Consistent marginals for the cluster chain in a symmetry-breaking field

Each site n ∈ ℤ has a spin ½, with Pauli matrices Xₙ, Yₙ, Zₙ, and

H = Σₙ [−XₙZₙ₊₁Xₙ₊₂ − Xₙ − 0.25 Zₙ].

Bound the ground-state energy per site, e, by requiring a cluster's density matrix to look translation invariant.

Gaps and percentages come from the printed, rounded numbers, unless stated otherwise.

On sites 1, 2, 3, sharing each term equally among its copies gives

K = −X₁Z₂X₃ − (1/3) (X₁ + X₂ + X₃) − (1/12) (Z₁ + Z₂ + Z₃),

whose translates add up to H. The lowest of the 8 levels of K is −1.80634. So e ≥ −1.8064 (bounds are verified and rounded outwards). Averaged over translations, the true state has the same reduced density matrix (marginal) on sites 1, 2 and on 2, 3, and minimizing ⟨K⟩ under that condition raises the bound to −1.5141. To see what matters, each row below requires one more operator to have the same mean on all its copies in the cluster. Each was picked for its gain and simplicity, from up to 13 tried at that step.

operator | copies' means in the previous optimal density matrix | e ≥ | part of the full gain so far | lost if only this row is dropped (from unrounded values)
Xₙ | 1.00, 0.30, 1.00 | −1.53511 | 93% | 27%
ZₙXₙ₊₁ | 0.66, 0.52 | −1.5292 | 95% | 3%
Zₙ | 0.43, 0.60, 0.43 | −1.5221 | 97% | 5%
XₙZₙ₊₁ | 0.51, 0.65 | −1.5141 | 100% | 3%

The multipliers of these conditions add terms that cancel between translates. Rounded, they give the certificate

K′ = −X₁Z₂X₃ + 0.05 X₁ − 1.1 X₂ + 0.05 X₃ − 0.13 Z₁ + 0.01 Z₂ − 0.13 Z₃ + 0.1 Z₁X₂ − 0.1 Z₂X₃ − 0.1 X₁Z₂ + 0.1 X₂Z₃.

The lowest of the 8 levels of K′ is −1.5322. So e ≥ −1.5322. The last row's −1.5141 uses the multipliers before rounding, in a separate certificate.

Matrix-product states of bond dimension χ give e ≤ −1.512181 (χ = 2) and −1.512185 (χ = 4 to 32). The best product state found has −1.366692, so the correlation energy is about 0.145493. The table's three lower bounds impose no condition, equal means for the terms of H, and equal marginals. The gap from the third to −1.512185 is given relative to the correlation energy.

cluster | states | no condition | terms of H | marginals | gap | time
1, 2, 3 | 8 | −1.8064 | −1.5351 | −1.5141 | 1.3% | 0.3 s
1…4 | 16 | −1.679 | −1.5140 | −1.5133 | 0.77% | 0.01 s
1…5 | 32 | −1.636 | −1.51312 | −1.512220 | 0.024% | 0.02 s
1…6 | 64 | −1.608 | −1.51249 | −1.512217 | 0.022% | 0.09 s
1…7 | 128 | −1.591 | −1.51238 | −1.512187 | 0.0014% | 2 s

Hence −1.512187 ≤ e ≤ −1.512185. The lower bound comes from the marginals on sites 1…7, by a separate certificate that is not printed. On sites 1…7, operators outside H close 99% of the gap left at −1.51238.

uncertified mean | optimum on 3 spins | on 7 | trial state
XₙZₙ₊₁Xₙ₊₂ | 0.672 | 0.670 | 0.670
Xₙ | 0.732 | 0.736 | 0.736
Zₙ | 0.442 | 0.427 | 0.427
ZₙXₙ₊₁ | 0.530 | 0.526 | 0.526
XₙZₙ₊₁ | 0.530 | 0.526 | 0.526

The optimum has entropy 0.39 bits on sites 1, 2, 3 but 0.53 on 1, 2, a drop that no translation-invariant state can have. On 1…7 the drop is 0.12 bits.

With coefficient g on O = Zₙ, equal marginals within sites 1…6 and freshly optimized trial states with χ ≤ 16 give:

g | e ≥ | e ≤ | product state | gap | ⟨O⟩ at the optimum | in the trial state
−0.125 | −1.460923 | −1.460917 | −1.308176 | 0.0039% | 0.393 | 0.393
−0.25 | −1.512217 | −1.512185 | −1.366692 | 0.022% | 0.427 | 0.427
−0.375 | −1.567587 | −1.567496 | −1.428774 | 0.066% | 0.458 | 0.458
−0.5 | −1.62668 | −1.62648 | −1.49423 | 0.15% | 0.487 | 0.486
−0.75 | −1.75501 | −1.75452 | −1.63458 | 0.41% | 0.539 | 0.537